Which of these steps are valid? Checking proposed lower bounds for the ⁶S° energy of S¹¹⁺

In S¹¹⁺, N = 5 electrons move around a fixed nucleus of charge Z = 16. In atomic units their nonrelativistic Hamiltonian is H = Σ h_i + Σ 1/r_ij, with h = −½∇² − Z/r and the second sum over the 10 pairs. We bound E, the lowest energy with total spin S = 5/2, orbital angular momentum L = 0 and odd parity, in the continuum and not just in a basis set. H conserves those and the z components of S and L, so we fix them all. States and levels of H always mean those of this sector. Working is shown rounded, but the final bounds have been verified in interval arithmetic from the exact integrals. Bounds on E are rounded outwards, and other bounds may be too. Some working uses unrounded values, so its last digits may not match, and a number printed as zero may only be small.

Shells and pairs
The levels of h are −Z²/2n², which is −128 for the K shell (1s) and −32 for the L shell (2s and 2p). Call everything orthogonal to them external, or X. There h ≥ −Z²/18 = −14.22. All the spins are parallel, so the K shell holds at most one electron. The lowest occupation of the shells is KL⁴, with a one-electron energy of −Z² = −256. Its only ⁶S° term comes from the configuration 1s 2s 2p³. Call it Φ. Here are the hydrogenic pair states, with the mean number of pairs that Φ has in each.
pair | number | ⟨r₁₂⟩ | ⟨1/r₁₂⟩
1s2s ³S | 1 | 0.3913 | 3.007
1s2p ³P° | 3 | 0.3363 | 3.612
2s2p ³P° | 3 | 0.5566 | 2.125
2p² ³P | 3 | 0.4512 | 2.625

The upper bound
Summed over the pairs, the repulsion is 3.007 + 3·3.612 + 3·2.125 + 3·2.625 = 28.09, so the hydrogenic state has the energy −227.91. With Z − q in place of Z in its orbitals, it has −(Z² − q²) + 1.756(Z − q). That is least at q = 0.878, and gives E ≤ −228.67. Hydrogenic orbitals with the separate charges 15.9 for 1s, 15.1 for 2s and 14.3 for 2p, made orthogonal in order of n, give E ≤ −229.18.

A valid lower bound to start from
Bazley's inequality says that 1/r₁₂ ≥ Π(Π r₁₂ Π)⁻¹Π for any projector Π on pair states. For each pair we may choose Π according to where the other electrons are, since that commutes with everything that acts on the pair. Take Π to project on the KL or LL pair states, whichever makes the number of K electrons 1, and Π = 0 if neither does. The resulting Hamiltonian conserves the occupation of the shells. With one K electron, each pair within the K and L shells keeps a repulsion of 1/⟨r₁₂⟩. All other pairs keep nothing.

Φ keeps a repulsion of 2.555 + 3·2.973 + 3·1.796 + 3·2.216 = 23.51, which gives an energy of −232.49. Each other occupation that occurs in the sector has a floor under its energy.
occupation | one-electron energy ≥ | lowest term | repulsion kept | floor
KL³X | −238.22 | 1s 2s 2p² ⁵P | 14.31 | −223.91
KL²X² | −220.44 | 1s 2s 2p ⁴P° | 7.32 | −213.12
Of the remaining occupations that symmetry doesn't rule out, KLX³ has the lowest floor, −200.11.
So −232.49 ≤ E ≤ −229.18. Here, as exercises, are some proposals for other steps that a proof might take. We set them knowing the answers, and any of them may be wrong on purpose. An operator inequality has to hold in every state, so one test function can refute it, but only an argument can confirm it.

Proposal 1
Use a mean field. Let σ be 1/2 of the spherically averaged density of Φ, and U its potential. Since Coulomb energies are positive, Σ 1/r_ij ≥ Σ U(r_i) − ½∫σU.
Check: The whole density has the classical energy J = 42.1. So in Φ the right side has the mean (2·1/2 − 1/4)J = 31.6, and the left side 28.1. So the step is false. The positive quantity includes each electron's energy with itself, which is infinite for a point. Onsager's repair spreads each electron over a sphere of radius a, averages U over it, and subtracts N/2a.

Proposal 2
Turn a pair term into a one-electron term. If there are n 2p electrons, the number of pairs among them is at least 2.5n − 4.
Check: There are n(n − 1)/2 pairs. In Φ that is 3, against 3.5. Completing the square for any real n would need the constant 3²/2 = 4.5. But n is a whole number, and 2.5n − n(n − 1)/2 is then at most 4.5, which it reaches at n = 3. So the step is false.

Proposal 3
For the pair state ψ = 1s2s ³S, use 1/r₁₂ ≥ w|ψ⟩⟨ψ| with w = 1/√(⟨r₁⟩² + ⟨r₂⟩²), from the orbitals' mean radii.
Check: Here w = 1/√(0.09375² + 0.3750²) = 2.59. The sharpest test is the function f = r₁₂ψ, for which the left side is ⟨f|1/r₁₂|f⟩ = ⟨r₁₂⟩ = 0.391 and the right side is w⟨r₁₂⟩² = 0.396. So the step is false. The most that ψ can keep this way is 1/0.3913 = 2.56.

Proposal 4
Let the pair state ψ = 1s2p ³P° keep more, at the price of an attraction in every other pair state: 1/r₁₂ ≥ 3.43|ψ⟩⟨ψ| − κ(1 − |ψ⟩⟨ψ|), with κ = 6.
Check: This gives up 3.612 − 3.43 = 0.182 in ψ. Test it on f = [1 + c(r₁₂ − ⟨r₁₂⟩)]ψ, which keeps the electrons further apart and has ⟨ψ|f⟩ = 1. With u = ⟨r₁₂⟩⟨1/r₁₂⟩ − 1 = 0.215, its repulsion is ⟨1/r₁₂⟩ − 2cu + c²u⟨r₁₂⟩, and its weight outside ψ is c² times the variance of r₁₂, which is 0.0201. At the worst c, 1.11, we find that ψ must give up at least 0.215²/(0.215·0.336 + 6·0.0201) = 0.239. So the step is false. For a sufficient condition, the Schur complement shows that it is enough to give up 1/(1/Δ + κ/σ²), where Δ = ⟨1/r₁₂⟩ − 1/⟨r₁₂⟩ = 0.638 and σ² = 3.58 is the variance of 1/r₁₂. That comes to 0.308, so the step becomes valid with 3.30 in place of 3.43.

Proposal 5
Use the screened 2p orbitals of charge 14.3, with projector p, in place of the hydrogenic ones. For l = 1, bound the one-electron operator by h ≥ −32.34p − 23(1 − p).
Check: In the screened orbital itself ⟨h⟩ = −31.64, so no harm shows there. But h couples it to other orbitals. Its squared overlap with the true 2p is [4·14.3·16/30.3²]⁵ = 0.9844. In the true orbital the left side is −32.00, and the right side is −32.34·0.9844 − 23·0.0156 = −32.19. To find a valid coefficient, note that h + 23 has one negative level with l = 1, and that the next level of h is −14.222. So the mean of its inverse in the screened orbital is at most G = −0.9844/9.000 + 0.0156/8.778 = −0.1076. Since that is negative, h + 23 ≥ p/G. Any coefficient of p up to −23 + 1/G = −32.30 is therefore valid, and so is the step.

Proposal 6
Carry our bound over to the same term of Sc¹⁶⁺ by scaling, which gives −232.49·(21/16)² = −400.51.
Check: With lengths in units of 1/Z, H/Z² is a fixed one-electron operator plus 1/Z times the repulsion. So E/Z² can only fall as Z rises, and a lower bound on it carries over to smaller charges only. A trial state for Sc¹⁶⁺, with the charges 20.9 for 1s, 20.1 for 2s and 19.3 for 2p, made orthogonal in order of n, has the energy −405.40. So the step is false.

Proposal 7
Bound the repulsion from above by the kinetic energy, so as to control a term of the wrong sign. For triplet pairs such as 2p² ³P, use 1/r₁₂ ≤ 0.05(−½∇₁² − ½∇₂²) + 1.9.
Check: In that state the two sides are 2.62 and 5.10. The pair's kinetic energy is that of its centre of mass, which can be as small as we like, plus −∇² in the relative position. A triplet's relative motion has odd angular momentum, at least l = 1. So we need the lowest such level of the hydrogenic operator −0.05∇² − 1/r, which is −1/(16·0.05) = −1.25, to be at least −1.9. The step is valid.